Bound states of a waveguide dead end with one lead

· · · A → · ·
· · B C · · ·
D · · E · F ·
G H I J K L ·
M · · N · O P
· · · Q · · ·

A to Q are unit squares. The arrow continues its row or column to infinity. With hard walls, bound the eigenvalues λₙ of −∇² below the continuum.

Bounds are rounded outwards (lower ones down, upper ones up). Gaps and binding energies come from the printed numbers.

The lead is 1 wide, so the continuum's edge is π² = 9.869604. Hersch's method gives each shared border its own number p, and adds p∫ψ² over that border to the energy on one side and −p∫ψ² on the other, which changes nothing in total. Each piece then separates into intervals with these Robin coefficients at their ends (∞ at walls), and λ₁ is at least the lowest piece's level. The table gives each interval's two coefficients and its ground state, with rounded constants and coordinates measured within the piece, and adds up the exact levels, each rounded down.

piece | x ends: ground state | y ends: ground state | level ≥
A | (∞, 2.01): sin(2.29x) | (−0.8, ∞): sin(0.759(1−y)) | 5.24 + 0.57 = 5.81
B | (∞, −2.1): sinh(2.03x) | (∞, ∞): sin(πy) | −4.12 + 9.86 = 5.74
C | (2.1, ∞): sin(2.31(1−x)) | (−0.1, 0.8): cos(0.707y + 0.14) | 5.33 + 0.49 = 5.82
D | (∞, ∞): sin(πx) | (−2.1, ∞): sinh(2.03(1−y)) | 9.86 − 4.12 = 5.74
E | (∞, ∞): sin(πx) | (−1.9, 0.1): cosh(1.97(1−y) + 0.051) | 9.86 − 3.88 = 5.98
F | (∞, ∞): sin(πx) | (−2.1, ∞): sinh(2.03(1−y)) | 9.86 − 4.12 = 5.74
G | (∞, 0.2): sin(1.69x) | (2.1, 2.1): cos(1.75y − 0.88) | 2.85 + 3.06 = 5.91
H | (−0.2, −1.9): cosh(1.99x − 0.10) | (∞, ∞): sin(πy) | −3.96 + 9.86 = 5.90
I | (1.9, −2): cosh(2.00x + 1.8) | (∞, ∞): sin(πy) | −4.01 + 9.86 = 5.85
J | (2, 1.8): cos(1.69x − 0.87) | (2, 1.9): cos(1.70y − 0.86) | 2.84 + 2.90 = 5.74
K | (−1.8, −0.7): cosh(1.96(1−x) − 0.37) | (∞, ∞): sin(πy) | −3.84 + 9.86 = 6.02
L | (0.7, ∞): sin(1.92(1−x)) | (0.8, 2.1): cos(1.46y − 0.50) | 3.68 + 2.13 = 5.81
M | (∞, ∞): sin(πx) | (∞, −2.1): sinh(2.03y) | 9.86 − 4.12 = 5.74
N | (∞, ∞): sin(πx) | (2.1, −2): sinh(2.00y + 1.8) | 9.86 − 4.00 = 5.86
O | (∞, 2.1): sin(2.31x) | (∞, −0.8): sin(0.759y) | 5.33 + 0.57 = 5.90
P | (−2.1, ∞): sinh(2.03(1−x)) | (∞, ∞): sin(πy) | −4.12 + 9.86 = 5.74
Q | (∞, ∞): sin(πx) | (∞, −2.1): sinh(2.03y) | 9.86 − 4.12 = 5.74

The lead at A, with p = −2.01, has π² − 2.01² ≥ 5.82. So λ₁ ≥ 5.74.

Cutting off a lead 1.5 widths down with a Robin wall of coefficient κ leaves a tail that costs at least its threshold minus κ². So λₙ is at least the smaller of that and the cut region's n-th level, which finite elements bound by Lehmann–Goerisch. The same functions, with tails that decay at the rate κ, give upper bounds. Binding is the edge minus the upper bound.

n | κ | lower | upper | binding/edge | gap/binding
1 | 1.843 | 6.47033 | 6.47061 | 34.4% | 0.0082%
2 | 1.466 | 7.71918 | 7.71934 | 21.8% | 0.0074%
3 | 1.436 | 7.80544 | 7.80560 | 20.9% | 0.0078%
4 | 1.343 | 8.06479 | 8.06494 | 18.3% | 0.0083%

Neumann cuts at the arrows' tails leave level 5 at or above 10.20, so exactly four levels lie below the edge. The maps give the trial probabilities in percent (uncertified), with the sign of ψ, or ± where both signs matter.

n = 1, with under 1% in the lead:
 ·  ·  · <1  ·  ·  ·
 ·  · <1  1  ·  ·  ·
<1  ·  ·  9  · <1  ·
<1 <1  8 63  9  2  ·
<1  ·  ·  8  · <1 <1
 ·  ·  · <1  ·  ·  ·

n = 2, with 3% in the lead:
  ·   ·   · +14   ·   ·   ·
  ·   ·  +7 +35   ·   ·   ·
 <1   ·   ·  +5   ·  −2   ·
 <1  <1  <1  <1  −5 −21   ·
 <1   ·   ·  <1   ·  −7  −1
  ·   ·   ·  <1   ·   ·   ·

n = 3, with 2% in the lead:
  ·   ·   ·  +8   ·   ·   ·
  ·   ·  +4 +19   ·   ·   ·
 <1   ·   ·  ±2   ·  +4   ·
 <1  <1  −1  −4  +6 +34   ·
 <1   ·   ·  −1   · +13  +2
  ·   ·   ·  <1   ·   ·   ·

n = 4, with under 1% in the lead:
  ·   ·   ·  <1   ·   ·   ·
  ·   ·  <1  <1   ·   ·   ·
 +9   ·   ·  <1   ·  <1   ·
+63 +18  +1  <1  <1  <1   ·
 +9   ·   ·  <1   ·  <1  <1
  ·   ·   ·  <1   ·   ·   ·